Casimir bounds for spins 1/2 on a triangulated polyhedron with 9 vertices

All 9 sites have spin s = 1/2. H = Σ J Sᵢ·Sⱼ over 21 bonds:
J = 1 on the path 1–2–…–9, 1–5, 1–9, 2–4, 2–5, 2–8, 2–9, 3–7, 3–8, 4–7, 5–7, 5–9, 6–9, 7–9
Bound E₀, the lowest of its 512 energies, by splitting H into solvable pieces.

Bounds are rounded outwards (lower ones down, upper ones up). Gaps, the slack and its shares come from the printed numbers.

If H is a sum of pieces, E₀ is at least the sum of their lowest eigenvalues. S(A) sums the spins on the sites A, so S(A)² = Σ s(s+1) + 2Σ Sᵢ·Sⱼ. Two such spins of sizes a and b, coupled to c (written a ⊗ b → c), have S(A)·S(B) = [c(c+1) − a(a+1) − b(b+1)]/2. Images are under the 4 symmetries generated by (4 8)(5 9) and (1 6)(2 7).

Minimizing each bond, E₀ ≥ −21×(1/2)×(1/2 + 1) = −15.75. That would need S₂·S(1,3,4,5,8,9) = −6×0.75 = −4.5, below its minimum −2.

A star is a site with some of its neighbours. A linear program shares the couplings among stars:
  0.5 S₂·S(1,3,4,5,8,9) ≥ −0.5×(1/2)×(3 + 1) = −1; likewise S₇·S(3,4,5,6,8,9)
  0.5 S₅·S(1,2,4,6,7,9) ≥ −0.5×(1/2)×(3 + 1) = −1; likewise S₉·S(1,2,5,6,7,8)
  0.5 S₃·S(2,4,7,8) ≥ −0.5×(1/2)×(2 + 1) = −0.75
  0.5 S₄·S(2,3,5,7) ≥ −0.5×(1/2)×(2 + 1) = −0.75; likewise S₈·S(2,3,7,9)
  0.5 S₁·S(2,5,9) ≥ −0.5×(1/2)×(3/2 + 1) = −0.625; likewise S₆·S(5,7,9)
Pairs in several pieces get their full J: 2×0.5 = 1 on 1–2, 1–5, 2–3, 2–4, 2–5, 3–4, 4–5, 5–9 (and pairs equivalent by symmetry). So E₀ ≥ −2×1 − 2×1 − 0.75 − 2×0.75 − 2×0.625 = −7.5. No weights do better: ⟨Sᵢ·Sⱼ⟩ = −0.75 on 1–2, 6–7; −0.25 on 1–5, 1–9, 2–3, 2–4, 2–5, 2–8, 2–9, 3–7, 4–7, 5–6, 5–7, 6–9, 7–8, 7–9; −0.5 on 3–4, 3–8, 4–5, 5–9, 8–9 obeys all such inequalities at this energy. But it makes S(1,2,5,9)² = 3 + 2×(−0.75 − 4×0.25 − 0.5) = −1.5, below its minimum 0.

Adding triangles and tetrahedra:
  0.25 S(1,2,5)² ≥ 0.25×(1/2)×(3/2) = 0.1875; likewise S(1,2,9)², S(5,6,7)² and S(6,7,9)²
  0.25 S(1,5,9)² ≥ 0.25×(1/2)×(3/2) = 0.1875; likewise S(5,6,9)²
  0.25 S(2,3,4)² ≥ 0.25×(1/2)×(3/2) = 0.1875; likewise S(2,3,8)², S(3,4,7)² and S(3,7,8)²
  0.25 S(2,4,5)² ≥ 0.25×(1/2)×(3/2) = 0.1875; likewise S(2,8,9)², S(4,5,7)² and S(7,8,9)²
Pairs in several pieces get their full J: 2×0.5 = 1 on 1–2, 1–5, 2–3, 2–4, 2–5, 3–4, 4–5, 5–9 (and pairs equivalent by symmetry). Subtract the squares' s(s+1) terms, 10.5×0.75 = 7.875. So E₀ ≥ 4×0.1875 + 2×0.1875 + 4×0.1875 + 4×0.1875 − 7.875 = −5.25. Bicliques such as S(2,7)·S(3,4,5,8,9) gain nothing.

S(A)², S(B)² and S(A)·S(B) commute, so mixed pieces are solvable too, bonded or not:
  (1/158) S(1…9)² ≥ (1/158)×(1/2)×(3/2) = 3/632
  (40/79) S₂·S(1,3,4,5,8,9) + (7/79) S(1,3,4,5,8,9)² is least at 1/2 ⊗ 1 → 1/2: (40/79)×(−1) + (7/79)×2 = −26/79 [2 images]
  (25/79) S₅·S(1,2,4,6,7,9) + (13/158) S(1,2,4,6,7,9)² is least at 1/2 ⊗ 1 → 1/2: (25/79)×(−1) + (13/158)×2 = −12/79 [2 images]
  −(27/79) S₁·S(3,4,6,7,8) + (6/79) S(3,4,6,7,8)² is least at 1/2 ⊗ 1/2 → 1: −(27/79)×(1/4) + (6/79)×(3/4) = −9/316 [2 images]
  (26/79) S₃·S(2,4,7,8) + (13/158) S(2,4,7,8)² is least at 1/2 ⊗ 1 → 1/2: (26/79)×(−1) + (13/158)×2 = −13/79
  −(9/79) S₄·S(1,6,9) + (27/316) S(1,6,9)² is least at 1/2 ⊗ 1/2 → 1: −(9/79)×(1/4) + (27/316)×(3/4) = 45/1264 [2 images]
  −(33/158) S₄·S(1,8,9) + (25/316) S(1,8,9)² is least at 1/2 ⊗ 1/2 → 1: −(33/158)×(1/4) + (25/316)×(3/4) = 9/1264 [4 images]
  −(40/79) S₂·S₇ ≥ −(40/79)×(1/2)×(1/2) = −10/79
  −(29/79) S₃·S₅ ≥ −(29/79)×(1/2)×(1/2) = −29/316; likewise S₃·S₉
Pairs in several pieces get their full J: 40/79 + 2×13/79 + 12/79 + 1/79 = 1 on 1–2, 2–4; 14/79 + 12/79 + 1/79 − 27/79 = 0 on 1–3; 14/79 + 13/79 + 25/158 + 12/79 + 1/79 − 9/79 − 33/158 − 27/79 = 0 on 1–4; 25/79 + 14/79 + 27/158 + 13/79 + 25/158 + 1/79 = 1 on 1–5; 2×27/158 + 2×13/79 + 1/79 − 2×27/79 = 0 on 1–6; 2×13/79 + 1/79 − 27/79 = 0 on 1–7; 40/79 + 26/79 + 12/79 + 1/79 = 1 on 2–3; 40/79 + 25/79 + 13/79 + 1/79 = 1 on 2–5; 3×13/79 + 1/79 − 40/79 = 0 on 2–7; 26/79 + 2×14/79 + 2×12/79 + 1/79 = 1 on 3–4; 2×14/79 + 1/79 − 29/79 = 0 on 3–5; 25/79 + 2×14/79 + 2×25/158 + 1/79 = 1 on 4–5; 2×14/79 + 13/79 + 2×12/79 + 1/79 − 4×33/158 = 0 on 4–8; 2×14/79 + 13/79 + 1/79 − 9/79 − 2×33/158 = 0 on 4–9; 2×25/79 + 2×14/79 + 1/79 = 1 on 5–9 (and pairs equivalent by symmetry). Subtract the squares' s(s+1) terms, (368/79)×(3/4) = 276/79. So E₀ ≥ 3/632 − 2×26/79 − 2×12/79 − 2×9/316 − 13/79 + 2×45/1264 + 4×9/1264 − 10/79 − 2×29/316 − 276/79 = −1543/316.

Any state's mean energy bounds E₀ from above. A collinear state with 2, 5, 7 down frustrates 1–9, 2–5, 3–4, 3–8, 5–7, 6–9, 8–9 and gives −14×0.25 + 7×0.25 = −1.75. In a coupled state Sᵢ acts as gᵢS(A) (projection theorem), with g = 1 at first. Joining A to B adds the energy K times the product S(A)·S(B), where K = Σ J gᵢgⱼ over the bonds between them:
  Align S(1,6) to 1: g = 1/2.
  Align S(2,7) to 1: g = 1/2.
  Align S(4,8) to 1: g = 1/2.
  Align S(5,9) to 1: g = 1/2, inner bonds 1×0.25 = 0.25.
  S(2,7) with S(4,8), 1 ⊗ 1 → 1: product (2 − 2 − 2)/2 = −1, K = 4×1×(1/2)×(1/2) = 1, energy −1; g scales by 1/2 and 1/2.
  S(2,4,7,8) with S₃, 1 ⊗ 1/2 → 1/2: product (0.75 − 2 − 0.75)/2 = −1, K = 4×1×(1/4) = 1, energy −1; g scales by (2 − 1)/0.75 = 4/3 and −1/3.
  S(1,6) with S(2,3,4,7,8), 1 ⊗ 1/2 → 3/2: product (3.75 − 2 − 0.75)/2 = 0.5, K = 2×1×(1/3)×(1/2) = 1/3, energy 1/6; g scales by (2 + 0.5)/3.75 = 2/3 and 1/3.
  S(1,2,3,4,6,7,8) with S(5,9), 3/2 ⊗ 1 → 1/2: product (0.75 − 3.75 − 2)/2 = −2.5, K = 4×1×(1/3)×(1/2) + 6×1×(1/9)×(1/2) = 1, energy −2.5.
So E₀ ≤ 0.25 − 2×1 + 1/6 − 2.5 = −49/12, with S = 1/2.

method | certified E₀ | relative gap to −4.2995
21 bonds | ≥ −15.7500 | 266%
+ 269 stars | ≥ −7.5000 | 74%
+ 18 triangles and tetrahedra | ≥ −5.2500 | 22%
+ 63 bicliques | ≥ −5.2500 | 22%
17 pieces as above | ≥ −4.8830 | 14%
best mixed pieces found (0.2 s) | ≥ −4.5572 | 6.0%
SDP, ⟨O†O⟩ ≥ 0 for O linear in the spins (16 moments, <0.1 s) | ≥ −7.1082 | 65%
SDP, O quadratic (134 moments, 0.1 s) | ≥ −4.4079 | 2.5%
collinear | ≤ −1.7500 | 59%
coupled | ≤ −4.0833 | 5.0%
diagonalization (blocks ≤ 48, <0.1 s) | −4.2996 to −4.2995 | 0

Uncertified ⟨Sᵢ·Sⱼ⟩, averaged over images, in the ground state (coupled state in brackets): −0.090 (0.083) on 1–2, −0.334 (−0.417) on 1–5, −0.239 (−0.250) on 2–3, −0.220 (−0.250) on 2–4, −0.136 (−0.139) on 2–5, −0.239 (−0.250) on 3–4, −0.290 (−0.139) on 4–5, 0.178 (0.250) on 5–9. The last split's slack, −4.2995 + 4.883 = 0.5835, divides among its pieces by how far their means in that state (from unrounded correlations) exceed their minima:
piece | mean | minimum | share with images
−(33/158) S₄·S(1,8,9) + (25/316) S(1,8,9)² | 0.044 | 9/1264 | 25%
−(9/79) S₄·S(1,6,9) + (27/316) S(1,6,9)² | 0.087 | 45/1264 | 18%
(25/79) S₅·S(1,2,4,6,7,9) + (13/158) S(1,2,4,6,7,9)² | −0.103 | −12/79 | 17%
(40/79) S₂·S(1,3,4,5,8,9) + (7/79) S(1,3,4,5,8,9)² | −0.288 | −26/79 | 14%
−(27/79) S₁·S(3,4,6,7,8) + (6/79) S(3,4,6,7,8)² | 0.007 | −9/316 | 12%
−(29/79) S₃·S₅ | −0.064 | −29/316 | 10%
(26/79) S₃·S(2,4,7,8) + (13/158) S(2,4,7,8)² | −0.145 | −13/79 | 3%
−(40/79) S₂·S₇ | −0.1199 | −10/79 | 1%
(1/158) S(1…9)² | 3/632 | 3/632 | 0%

Diagonalization finds S = 1/2 for the ground state. It puts other total spins, led by 3/2, above −3.4405, so at least 0.859 higher.